Stretching zero-point energy of dibromostibine

Consider the 3 bonds of dibromostibine (SMILES [Br][SbH][Br]), leaving out all other motion: 1 and 2 are Sb–Br (2.537 Å, a = 1.36 Å⁻¹); 3 is Sb–H (1.721 Å, a = 1.41 Å⁻¹). With Δrᵢ a bond's extension and aᵢ its Morse parameter, let xᵢ = aᵢΔrᵢ ∈ ℝ, pᵢ = −i∂/∂xᵢ and yᵢ = 1 − exp(−xᵢ). Wilson's kinetic matrix and B3LYP/def2-TZVPP force constants, rounded and without couplings under 0.4%, give symmetric matrices g and f. In cm⁻¹, H = p·gp + y·fy, with

p·gp = 0.653(p₁² + p₂²) + 33.5p₃² − 0.1p₁p₂,
y·fy = 22300(y₁² + y₂²) + 27200y₃² + 3600y₁y₂ + 500(y₁y₃ + y₂y₃).

Bound its lowest eigenvalue E. All claims are about this model, not about experiment.

Bounds, including any figure marked "at least", are rounded outwards (lower ones down, upper ones up); within lower bounds, ε and d·η/2 are rounded up, and the bonds' energies down, while the full N is shrunk slightly. The percentages below come from the printed numbers.

Uncoupled, each bond would be a Morse oscillator with energy √(gᵢᵢfᵢᵢ) − gᵢᵢ/4, in all 2·120.5094 + 946.1930 = 1187.2118. Since |2gᵢⱼpᵢpⱼ| ≤ ε(gᵢᵢpᵢ² + gⱼⱼpⱼ²) for ε = |gᵢⱼ|/√(gᵢᵢgⱼⱼ), and likewise for f, paying for the cross terms leaves the shares (0.923, 0.923, 1) of the gᵢᵢ and (0.908, 0.908, 0.978) of the fᵢᵢ. So E ≥ 2·110.32 + 935.63 = 1156.27, and with one quantum in bond 1 the next level is at least 1376.01.

Completing a square with any vector field F(x) gives p·gp ≥ div F − F·g⁻¹F. Take F = N(y − η) for a matrix N with diagonal d, so that div F = Σdᵢ(1 − yᵢ), and put η = f⁻¹d/2. What remains is a quadratic form, and

E ≥ tr N − d·η/2 whenever f − Nᵀg⁻¹N ⪰ 0.

For N = diag(118.9, 118.9, 951.2) that matrix has the pivots 523, 489, 0.819, and E ≥ 1189 − 8.57. The choice N = √(gf) makes the matrix vanish. Its trace is half the sum of the harmonic frequencies 240.1, 241.1, 1909.1, which before their rounding is at least 1195.15565. It has d = (120.29, 120.29, 954.57) and η = (0.00231, 0.00231, 0.0175), whose unrounded values give d·η/2 ≤ 8.63306. A rounded version that passes the test exactly is N = [120.29, 0.25, 0.14; 0.25, 120.29, 0.14; 7.79, 7.79, 954.56], which gives 1186.507.

From above, take the product of exp(−bᵢ(1 − mᵢ)xᵢ + bᵢyᵢ), with b = (184.8, 184.8, 28.49) and means ⟨y⟩ = m = (0.00232, 0.00232, 0.0175). Its energy is 589.251 (kinetic) + 589.398 (variances) + 8.630 (m·fm). Ritz's method multiplies it by polynomials in y. Each distance below is to the best opposite bound, 1186.523341 or 1186.523343, relative to the anharmonic correction 8.63306.

method | bound | distance | time
N diagonal | ≥ 1180.43 | 71% | 20 ms
N full (9 entries) | ≥ 1186.52259 | 0.0087% | 4 ms
degree 0 (1 function) | ≤ 1187.28 | 8.8% | 20 ms
degree 2 (10 functions) | ≤ 1186.5273 | 0.046% | 10 ms
degree 4 (35 functions) | ≤ 1186.523370 | 0.00034% | 20 ms
degree 6 (84 functions) | ≤ 1186.523343 | 2.3×10⁻⁵% | 20 ms

Temple's inequality, with the variance 0.0002542 at degree 6 and the next level's bound 1376.01, gives E ≥ 1186.523341. That beats the full N. So 1186.523341 ≤ E ≤ 1186.523343 for dibromostibine, and the uncoupled value is too high by at least 0.68.

Forcing some entries of N to zero, and maximizing its trace again, shows what the 2 kinds of pair with the largest |NᵢⱼNⱼᵢ| are worth; the loss is the fall in the lower bound. Couplings are relative to the geometric mean of the diagonal, and the correlation of the y's is the Ritz state's.

pairs | bonds | in g | in f | correlation | loss
(1,3) (2,3) | Sb–Br, Sb–H | 0 | 0.010 | −0.003 | 4.7
(1,2) | Sb–Br, Sb–Br | −0.077 | 0.081 | −0.079 | 0.49

For other masses, recalculate the full N, and the Ritz value at degree 6 with b and m adapted to the new g. A deuteron on bond 3 makes g₃₃ = 16.89 and 913.89209 ≤ E ≤ 913.89285.

Gaps and ratios use the printed bounds unless stated. Intermediate decimals and uncertified values are each rounded from full precision. The final lower bound is from Temple's inequality. The rounded N that is printed proves less.